Is there a gap in a dipole-conserving chain of thin-torus type?

Each site of an infinite chain has the states |0⟩, |1⟩, |2⟩, and H = Σhᵢ, where hᵢ acts on 3 consecutive sites as P₁ + (1/4)P₂, with orthogonal projectors on
P₁: 2|020⟩ − |101⟩
P₂: the span of |011⟩, |012⟩, |021⟩, |022⟩, |102⟩, |110⟩, |111⟩, |112⟩, |120⟩, |121⟩, |122⟩, |201⟩, |202⟩, |210⟩, |211⟩, |212⟩, |220⟩, |221⟩, |222⟩
Bound Δ, the infimum of the positive spectrum over all finite defects and domain walls between zero-energy states.

All bounds are rounded outwards (lower ones down, upper ones up). The percentage width comes from the printed bounds, as does the percentage after “at least”, which is rounded down.

The moves conserve the count N(1) + 2N(2). Up to period 3, the repeating patterns on which no term acts are 0 and 001.

Upper bounds. H maps a finite defect in such patterns only to other shapes and positions of it, and any positive level among these is at least Δ. A search of thousands of defects for low levels gave these examples:
- …000 2 000… and …000 101 000… form a closed class, which stays in place. On it 5H = [[4,−2], [−2,1]]. Here there is 1 zero mode, and the next level is 1.
- …000 102 000… and …000 1101 000… form a closed class, which stays in place. On it 20H = [[21,−8], [−8,14]]. Here the lowest level is (35 − √305)/40 ≤ 0.4384.
- …000 2002 000…, …000 10102 000…, …000 20101 000… and …000 101101 000… form a closed class, which stays in place. On it 20H = [[32,−8,−8,0], [−8,25,0,−8], [−8,0,25,−8], [0,−8,−8,18]]. Here the lowest level is (25 − √305)/20 ≤ 0.376788.

On 4 sites, h₁+h₂ splits the strings on which it acts into connected classes:
0011 (and 9 more with this spectrum): 1/4
0020 0101 (and 1 more with this spectrum): [[4,−2], [−2,1]]/5, eigenvalues 0, 1
0110 (and 47 more with this spectrum): 1/2
0201 1011 (and 3 more with this spectrum): [[21,−8], [−8,9]]/20, eigenvalues 1/4, 5/4

On 5 sites, h₁+h₂+h₃ has these classes:
00011 (and 25 more with this spectrum): 1/4
00020 00101 (and 2 more with this spectrum): [[4,−2], [−2,1]]/5, eigenvalues 0, 1
00110 (and 28 more with this spectrum): 1/2
00201 01011 (and 3 more with this spectrum): [[21,−8], [−8,9]]/20, eigenvalues 1/4, 5/4
01020 01101 (and 1 more with this spectrum): [[21,−8], [−8,14]]/20, characteristic polynomial 40x² − 70x + 23, eigenvalues (35 − √305)/40, (35 + √305)/40
01102 (and 119 more with this spectrum): 3/4
02001 10020 10101: [[4,0,−2], [0,4,−2], [−2,−2,2]]/5, eigenvalues 0, 4/5, 6/5
02002 10102 (and 1 more with this spectrum): [[16,−8], [−8,9]]/20, characteristic polynomial 20x² − 25x + 4, eigenvalues (25 − √305)/40, (25 + √305)/40
02011 10111 (and 11 more with this spectrum): [[13,−4], [−4,7]]/10, eigenvalues 1/2, 3/2
02020 02101 10120: [[37,−8,−8], [−8,14,0], [−8,0,14]]/20, characteristic polynomial (10x − 7)(40x² − 102x + 39), eigenvalues (51 − √1041)/40, 7/10, (51 + √1041)/40

A short certificate, checked exactly, is M = 0.5{h₁,h₂} + 0.5{h₂,h₃} + {h₁,h₃} + ΣᵢΣ_P aᵢ(P) g(P) Pᵢ ≥ 0, where h = Σg(P) P:
projector | g | a₁, a₂, a₃ | g − Σa
P₁ | 1 | 0.4, 0.01, 0.41 | 0.18
P₂ | 1/4 | 0.13, −0.19, 0.13 | 0.18
The anticommutators have total weight 1 at each distance up to 2, as in H², and farther terms commute and have products ≥ 0. So the translates of M add up to at most H² − 0.18H, and Δ ≥ 0.18. On the tightest classes of connected states on which a term acts, M is
00011 (and 25 more with this spectrum): 13/400
00110 (and 27 more with this spectrum): 19/400
00200 01010: [[4,−2], [−2,1]]/500, eigenvalues 0, 1/100
00201 01011 (and 3 more with this spectrum): [[481,−208], [−208,169]]/2000, eigenvalues 13/400, 117/400
01020 01101: [[961,−728], [−728,559]]/2000, eigenvalues 0.00238, 0.758
02001 10020 10101: [[160,80,−120], [80,164,−122], [−120,−122,121]]/500, characteristic polynomial x(12500x² − 11125x + 1488), eigenvalues 0, 0.164, 0.726
02002 10102: [[128,−104], [−104,85]]/400, characteristic polynomial 10000x² − 5325x + 4, eigenvalues 0.000752, 0.532
02010 10110: [[189,−144], [−144,111]]/400, eigenvalues 0.00203, 0.748
02011 10111 (and 3 more with this spectrum): [[387,−184], [−184,111]]/400, eigenvalues 19/400, 479/400
02020 02101 10120: [[4561,−1368,−1360], [−1368,559,320], [−1360,320,555]]/2000, eigenvalues 0.0259, 0.118, 2.69
10201 11011 (and 3 more with this spectrum): [[299,−102], [−102,146]]/500, eigenvalues 19/100, 7/10
11020 11101 (and 3 more with this spectrum): [[1951,−928], [−928,559]]/2000, eigenvalues 19/400, 483/400
20020 20101: [[656,−528], [−528,429]]/2000, characteristic polynomial 50000x² − 27125x + 33, eigenvalues 0.00122, 0.541
20102: 19/100

Lower bounds. Let εₘ be the least nonzero level of m consecutive terms with open ends. Terms more than 2 apart commute, so their products are ≥ 0, and ‖h‖ ≤ 1. Squaring the block and adding its translates, as Knabe did, then gives Δ ≥ (mεₘ − 2²)/(m − 2), which no length below makes positive. More flexibly, a semidefinite program makes Σᵢⱼhᵢhⱼ/(m − |i − j|) − γΣhᵢ/m + Y⊗1 − 1⊗Y ≥ 0 on the block, where Y acts on the excited states of m − 1 terms, within each class of strings that they connect. Over all translates Y cancels and only distant products are missing, so H² ≥ γH and Δ ≥ γ.
m | largest matrix | εₘ ≥ | in the class of | unknowns in Y | γ | seconds
3 | 3 | 0.1883 | 02002 | 72 | 0.332 | 0.7
4 | 4 | 0.1883 | 002002 | 247 | 0.3680 | 2
5 | 5 | 0.1883 | 0002002 | 807 | 0.376787 | 9

What mattered at m = 5. Each version of that inequality is limited by a worst block state (uncertified), whose products at distance 0, 1, … add up to about the best γ, in units of its energy. With Y = 0 it has 43, ≈0, 14, ≈0, 43% of its energy on successive terms (averaged over degenerate states), whereas Y forces equal shares.
version | % of its energy in the leading parts of h | products by distance | γ
Y = 0 | P₂: 85, P₁: 15 | 0.3590, ≈0, −0.2627, ≈0, ≈0 | 0.0963
no products beyond distance 2 | P₂: 89, P₁: 11 | 0.334, 0.179, −0.160 | 0.353
full | P₂: 93, P₁: 7 | 0.303, 0.188, −0.115, 0.001, ≈0 | 0.376787

So 0.376787 ≤ Δ ≤ 0.376788, a width of under 0.001% of the upper bound. The level ε₅ ≤ 0.1884, with 46, ≈0, 7, ≈0, 46% (100% in all before rounding) of its energy on successive terms (averaged over its degenerate states), lies at least 49% below Δ: the ends put it inside the bulk gap.